Seven spin-polarized electrons in a two-dimensional parabolic dot

N = 7 spin-polarized electrons have H = Σ½(pᵢ² + rᵢ²) + ΣV(rᵢⱼ) on ℝ², in oscillator units, with V = 2/r for each of 21 pair distances r. The ratio of the oscillator length to the effective Bohr radius is thus 2. E is the ground-state energy.

Bounds are rounded outwards (lower ones down, upper ones up). Gaps come from the printed numbers.

Filling shells gives 1 × 1 + 2 × 2 + 3 × 3 + 1 × 4 = 18 for V = 0, of which 17 is internal. Keeping fractions x of the internal kinetic energy and y of the trap leaves 17√(xy).

Tangent: convexity in r² gives 1/r ≥ 3/(2 × 2.9) − r²/(2 × 2.9³). Over 21 pairs that uses 7 × 2/2.9³ = 0.57403 of the trap, so E ≥ 1 + 17√0.42597 + 63/2.9, at least 33.81.

Pairs: give them 0.2 of the kinetic energy and 0.66 of the trap, as 0.4p²/7 + 0.66r²/14 + 2/r each. Its levels are certified to be at least 1.1809 in odd states. So E ≥ 1 + 17√(0.8 × 0.34) + 21 × 1.1809 ≥ 34.66. Giving them everything, as Hall and Post do, yields 33.37.

Onsager: centre a countercharge 7 on the centre of mass, ρ = 0, with surface density ∝ √(4² − ρ²). In the plane its potential is at least 5.25π(1 − ρ²/32)/4, and its self-energy is 14.7π/4. Spreading each electron on a sphere of radius 4/√21 costs at most √21/4. As field energy is positive, ΣV + 0.51542 × ½Σρᵢ² ≥ 2 × (17.318 − 8.020) up to rounding, so E ≥ 1 + 17√0.48458 + 18.596, at least 31.43.

From above, average the C(4, 1) determinants of least quanta at internal frequency Ω. By relative quanta q, with 1/r in units of √(πΩ/2):
q | pairs | ⟨1/r⟩ | product
1 | 211/16 | 1/2 | 6.594
3 | 55/8 | 3/8 | 2.578
5 | 15/16 | 5/16 | 0.293
The sum is 9.465, so the energy is 1 + 8.5(Ω + 1/Ω) + 23.725√Ω, and Ω = 0.6 gives E ≤ 38.65.

Relative to the shift 38.65 − 18, the gaps are 23% for the tangent, 19% for pairs and 35% for Onsager, so 34.66 ≤ E ≤ 38.65.

For other N:
N | free | tangent point | tangent bound | radius | Onsager | Ω | upper
3 | 5 | 2.35 | 7.76 | 3.65 | 6.40 | 0.68 | 8.41
6 | 14 | 2.8 | 25.82 | 3.9 | 23.44 | 0.61 | 29.21
8 | 22 | 3.05 | 42.40 | 4.15 | 40.15 | 0.58 | 48.84
14 | 50 | 3.55 | 107.87 | 4.7 | 109.88 | 0.53 | 128.13